Is there a gap in the truncated ν = 1/3 Haldane pseudopotential on a thin cylinder?

Spinless fermions fill an infinite row of Landau orbitals, at any filling, with H = Σ(nᵢnᵢ₊₂ + κqᵢ†qᵢ), qᵢ = cᵢ₊₁cᵢ₊₂ − λcᵢcᵢ₊₃, κ = 2 and λ = 1/2. Each nᵢnᵢ₊₂ is shared equally by the two four-site terms that contain it. In occupation numbers H = Σhᵢ, where hᵢ acts on 4 consecutive sites as (5/2)P₁ + (1/2)P₂ + (5/2)P₃ + P₄ + (7/2)P₅, with orthogonal projectors on
P₁: 2|0110⟩ − |1001⟩
P₂: the span of |0101⟩, |1010⟩
P₃: the span of |0111⟩, |1110⟩
P₄: the span of |1011⟩, |1101⟩
P₅: |1111⟩
Bound Δ, the infimum of the positive spectrum over all finite defects and domain walls between zero-energy states.

All bounds are rounded outwards (lower ones down, upper ones up). The percentage width comes from the printed bounds, as does the percentage after “at least”, which is rounded down.

The moves conserve the count N(1). Up to period 3, the repeating pattern on which no term acts is 0.

Upper bounds. H maps a finite defect in such patterns only to other shapes and positions of it, and any positive level among these is at least Δ. A search of hundreds of defects for low levels gave these examples:
- …000 11 000… and …000 1001 000… form a closed class, which stays in place. On it 2H = [[4,−2], [−2,1]]. Here there is 1 zero mode, and the next level is 5/2.
- …000 1011 000…, …000 11001 000… and …000 100101 000… form a closed class, which stays in place. On it 2H = [[7,−2,0], [−2,5,−2], [0,−2,3]]. Here the lowest level is (5 − 2√3)/2 ≤ 0.7680.
- …000 1100011 000…, …000 10010011 000…, …000 11001001 000…, …000 10001101 000…, …000 10110001 000… and …000 100101001 000… form a closed class, which stays in place. On it 2H = [[8,−2,−2,0,0,0], [−2,6,0,−2,0,−2], [−2,0,6,0,−2,−2], [0,−2,0,7,0,0], [0,0,−2,0,7,0], [0,−2,−2,0,0,4]]. Here the lowest level is at most 0.616495, a root of 2x⁴ − 25x³ + 105x² − 166x + 68.

On 5 sites, h₁+h₂ splits the strings on which it acts into connected classes:
00101 (and 1 more with this spectrum): 1/2
00110 01001 (and 1 more with this spectrum): [[4,−2], [−2,1]]/2, eigenvalues 0, 5/2
00111 (and 1 more with this spectrum): 5/2
01010 (and 1 more with this spectrum): 1
01011 (and 1 more with this spectrum): 3/2
01101 10011 (and 1 more with this spectrum): [[6,−2], [−2,1]]/2, characteristic polynomial 2x² − 7x + 1, eigenvalues (7 − √41)/4, (7 + √41)/4
01110: 5
01111 (and 1 more with this spectrum): 6
10111 (and 1 more with this spectrum): 7/2
11011: 2
11111: 7

On 7 sites, h₁+h₂+h₃+h₄ has these lowest classes:
0000101 (and 3 more with this spectrum): 1/2
0001010 (and 2 more with this spectrum): 1
0001011 (and 3 more with this spectrum): 3/2
0001101 0010011 (and 1 more with this spectrum): [[6,−2], [−2,1]]/2, characteristic polynomial 2x² − 7x + 1, eigenvalues (7 − √41)/4, (7 + √41)/4
0010110 0011001 0100101 (and 1 more with this spectrum): [[7,−2,0], [−2,5,−2], [0,−2,2]]/2, characteristic polynomial 4x³ − 28x² + 51x − 17, eigenvalues 0.428, 2.36, 4.21
0011010 0100110 0101001 (and 1 more with this spectrum): [[7,−2,0], [−2,5,−2], [0,−2,3]]/2, characteristic polynomial (2x − 5)(4x² − 20x + 13), eigenvalues (5 − 2√3)/2, 5/2, (5 + 2√3)/2
0101010 (and 1 more with this spectrum): 2
0101101 0110011 1001011 (and 1 more with this spectrum): [[9,−2,0], [−2,5,−2], [0,−2,4]]/2, characteristic polynomial 4x³ − 36x² + 93x − 64, eigenvalues 1.10, 2.93, 4.97
0110101 1001101 1010011 (and 1 more with this spectrum): [[8,−2,0], [−2,7,−2], [0,−2,2]]/2, characteristic polynomial (x − 3)(2x² − 11x + 6), eigenvalues (11 − √73)/4, 3, (11 + √73)/4

A short certificate, checked exactly, is M = 0.13{h₁,h₂} + 0.37{h₂,h₃} + 0.37{h₃,h₄} + 0.13{h₄,h₅} + 0.55{h₁,h₃} − 0.1{h₂,h₄} + 0.55{h₃,h₅} + 0.5{h₁,h₄} + 0.5{h₂,h₅} + {h₁,h₅} + ΣᵢΣ_P aᵢ(P) g(P) Pᵢ ≥ 0, where h = Σg(P) P:
projector | g | a₁, a₂, a₃, a₄, a₅ | g − Σa
P₁ | 5/2 | 0.5, 0.45, 0.2, 0.5, 0.49 | 0.36
P₂ | 1/2 | 0.06, 0, 0, 0, 0.08 | 0.36
P₃ | 5/2 | 1.7, −0.8, 0.4, −0.8, 1.64 | 0.36
P₄ | 1 | 0.11, 0.49, −0.6, 0.5, 0.14 | 0.36
P₅ | 7/2 | 4.2, −2.8, 0.6, −2.8, 3.94 | 0.36
The anticommutators have total weight 1 at each distance up to 4, as in H², and farther terms commute and have products ≥ 0. So the translates of M add up to at most H² − 0.36H, and Δ ≥ 0.36.

Lower bounds. Let εₘ be the least nonzero level of m consecutive terms with open ends. Terms more than 3 apart commute, so their products are ≥ 0, and ‖h‖ ≤ 7/2. Squaring the block and adding its translates, as Knabe did, then gives Δ ≥ (mεₘ − 3² × 7/2)/(m − 3), which no length below makes positive. More flexibly, a semidefinite program makes Σᵢⱼhᵢhⱼ/(m − |i − j|) − γΣhᵢ/m + Y⊗1 − 1⊗Y ≥ 0 on the block, where Y acts on the excited states of m − 1 terms, within each class of strings that they connect. Over all translates Y cancels and only distant products are missing, so H² ≥ γH and Δ ≥ γ.
m | largest matrix | εₘ ≥ | in the class of | unknowns in Y | γ | seconds
4 | 3 | 0.1492 | 0001101 | 58 | 0.336 | 0.2
5 | 6 | 0.1206 | 01100011 | 138 | 0.518 | 0.7
6 | 6 | 0.1206 | 001100011 | 327 | 0.594 | 2
7 | 10 | 0.1206 | 0001100011 | 760 | 0.601 | 5
8 | 10 | 0.1206 | 00001100011 | 1756 | 0.616494 | 12
9 | 20 | 0.1206 | 000001100011 | – | not run | 2

What mattered at m = 8. Each version of that inequality is limited by a worst block state (uncertified), whose products at distance 0, 1, … add up to about the best γ, in units of its energy. With Y = 0 it has 33, 15, ≈0, 2, 2, ≈0, 15, 33% of its energy on successive terms (averaged over degenerate states), whereas Y forces equal shares.
version | % of its energy in the leading parts of h | products by distance | γ
Y = 0 | P₄: 66, P₁: 34 | 1.509, −1.463, ≈0, −0.152, ≈0, ≈0, ≈0, ≈0 | none
no products beyond distance 3 | P₂: 70, P₁: 18, P₄: 12 | 0.925, 0.273, −0.310, −0.454 | 0.433
full | P₂: 77, P₁: 15, P₄: 8 | 0.843, 0.298, −0.234, −0.297, ≈0, 0.006, ≈0, ≈0 | 0.616494

So 0.616494 ≤ Δ ≤ 0.616495, a width of under 0.001% of the upper bound. The level ε₉ ≤ 0.1207, with 35.6, 13.8, ≈0, ≈0, 1.2, ≈0, ≈0, 13.8, 35.6% of its energy on successive terms (averaged over its degenerate states), lies at least 80% below Δ: the ends put it inside the bulk gap.